TE gap above band 1 of a hexagonal photonic crystal of round holes, with plane group p6mm

Light in the plane of an infinite crystal obeys −∇·(∇H/ε) = (2πν)² H, for the field perpendicular to the plane, where ν is 1 over the vacuum wavelength. The cell is spanned by two unit vectors 120° apart. With centres in fractional coordinates, ε = 1 in a disc of radius 0.41 centred at (0, 0); and ε = 12 elsewhere. Bound max ν₁(k) and min ν₂(k) over the Brillouin zone.

Bounds, including that on |k|, are rounded outwards (lower ones down, upper ones up). So are the percentages that bound gap/midgap, which come from the printed bounds on ν.

Wave vectors are listed in the reciprocal basis, so exp(2πi G·r) is periodic for integers G = (h, j), and |G|² = (4/3)[h² + hj + j²]. The discs fill f = π×0.41²/(√3/2) ≈ 0.6098 of the cell. So 1/ε has mean 0.6423 and Fourier coefficients (11/12) × f F S, where F = 2J₁(x)/x at x = 2π|G| × radius, and S is the mean of exp(−2πi G·r) over the centres. These are the first few, with each entry calculated from unrounded values:

G | G² | x | F | S | coefficient
(1, 0) | 4/3 | 2.97 | 0.234 | 1 | 0.1310
(1, 1) | 4 | 5.15 | −0.132 | 1 | −0.0739
(2, 0) | 16/3 | 5.95 | −0.096 | 1 | −0.0538
(2, 1) | 28/3 | 7.87 | 0.054 | 1 | 0.0304
(3, 0) | 12 | 8.92 | 0.057 | 1 | 0.0318
(2, 2) | 16 | 10.30 | −0.006 | 1 | −0.0035
(3, 1) | 52/3 | 10.73 | −0.024 | 1 | −0.0133

Write [g] for a function's matrix in the kept plane waves. Ritz's method, with [1/ε], gives upper bounds. By Cauchy–Schwarz, multiplication by a positive g is at least the operator that is [1/g]⁻¹ on those waves and 0 on the rest. Apply that to g = 1/ε − 1/c, with a constant c > 12. The omitted waves then decouple and see ε = c. So replacing [1/ε] by 1/c + [1/g]⁻¹ gives lower bounds, so long as each omitted wave has |k + G|² ≥ cν².

For example, at k = (1/2, 0) keep the two waves with |k + G|² = 1/3, the next having 1. The better standing wave puts 0.6098 − 0.1429 of its squared gradient in the discs, so its Ritz value is ν² ≈ (1/3)×(0.4669/1 + 0.5331/12), and ν₁ ≤ 0.413. For ν = 0.198, c ≈ 25.51, and the replacement's smaller eigenvalue is 1/c + 1/(0.4669×1.0408 + 0.5331×22.659) ≈ 0.1188, at least ν²/|k|² ≈ 0.1176. So ν₁ ≥ 0.198 there.

Symmetry and time reversal leave 1/12 of the zone, a triangle with corners Γ = (0, 0), M = (1/2, 0) and K = (1/3, 1/3). There |k| ≤ 0.667, so c = (least omitted |G| − 0.667)²/0.55², rounded down, serves up to ν = 0.55. The usual inverse rule, [ε]⁻¹, is the limit c → ∞, which has no such guarantee. Where a coarse search puts the edges:

waves | next G² | c | ν₁ at K | ν₂ at M | ν₂ by the inverse rule | time
19 | 28/3 | 18.8 | [0.238, 0.368] | [0.375, 0.498] | 0.415 | 6 ms
61 | 76/3 | 63 | [0.250, 0.285] | [0.412, 0.471] | 0.416 | 10 ms
199 | 76 | 214 | [0.252, 0.267] | [0.418, 0.445] | 0.419 | 56 ms
595 | 676/3 | 680 | [0.2526, 0.2603] | [0.420, 0.436] | 0.421 | 0.7 s

With 595 waves, the symmetry points and corners have:

k | vacuum ν² | ν₁ | ν₂
Γ | 0, 4/3 (×6) | [0.000, 0.001] | [0.512, 0.537]
M | 1/3 (×2) | [0.230, 0.238] | [0.420, 0.436]
K | 4/9 (×3) | [0.252, 0.261] | [0.443, 0.461]

The quadratic form is convex in k. So on a triangle, the top Ritz value in the centre's lowest state is greatest at a corner, and bounds ν₁ from above. Five triangles give ν₁ ≤ 0.318:

corners | its ν there
Γ, (1/4, 0), (1/6, 1/6) | 0.127, 0.165, 0.196
(1/6, 1/6), (1/3, 1/12), (1/4, 1/4) | 0.187, 0.225, 0.249
(1/4, 0), M, (1/6, 1/6) | 0.172, 0.307, 0.201
(1/4, 1/4), (1/3, 1/12), K | 0.241, 0.249, 0.304
(1/3, 1/12), M, K | 0.243, 0.268, 0.318

For ν₂, take the lower-bound form, replace it by its tangent in k at the centre, and add a large penalty, of rank one, on its own lowest state there. The least eigenvalue is then at most ν₂², and concave in k, so it's least at a corner. Five triangles give ν₂ ≥ 0.397:

corners | its ν there
Γ, (1/4, 0), (1/6, 1/6) | 0.509, 0.486, 0.487
(1/6, 1/6), M, K | 0.470, 0.397, 0.404
(1/4, 0), (1/3, 1/12), (1/6, 1/6) | 0.487, 0.439, 0.490
(1/4, 0), (3/8, 0), (1/3, 1/12) | 0.485, 0.443, 0.443
(3/8, 0), M, (1/3, 1/12) | 0.442, 0.407, 0.443

Now bisect the worst cell repeatedly, each half keeping its parent's bound if that is better.

triangles | max ν₁ ≤ | min ν₂ ≥ | gap/midgap ≥ | time
1 + 1 | 0.375 | 0.344 | not proved | 0.4 s
5 + 5 | 0.318 | 0.397 | 22.0% | 2.2 s
20 + 20 | 0.263 | 0.420 | 45.9% | 9.2 s
80 + 20 | 0.261 | 0.420 | 46.6% | 15 s

So 0.261 < ν < 0.420 has no TE mode. Conversely ν₁ ≥ 0.2526 at K and ν₂ ≤ 0.436 at M, which encloses both edges and limits the ratio to 53.3%. Before rounding, the cutoff's uncertainty in those two levels makes up nearly all of the enclosures' combined width. Those two Ritz states hold 90% and 40% of their electric energy where ε = 12.

With 301 waves and other sizes:

radius | max ν₁ | min ν₂
0.35 | [0.220, 0.226] | [0.327, 0.345]
0.39 | [0.238, 0.247] | [0.385, 0.407]
0.43 | [0.270, 0.288] | [0.454, 0.476]
0.47 | [0.338, 0.396] | [0.515, 0.530]

Raising ε anywhere lowers every frequency, so 0.288 < ν < 0.385 stays free of TE modes even if each radius errs independently by up to 0.02.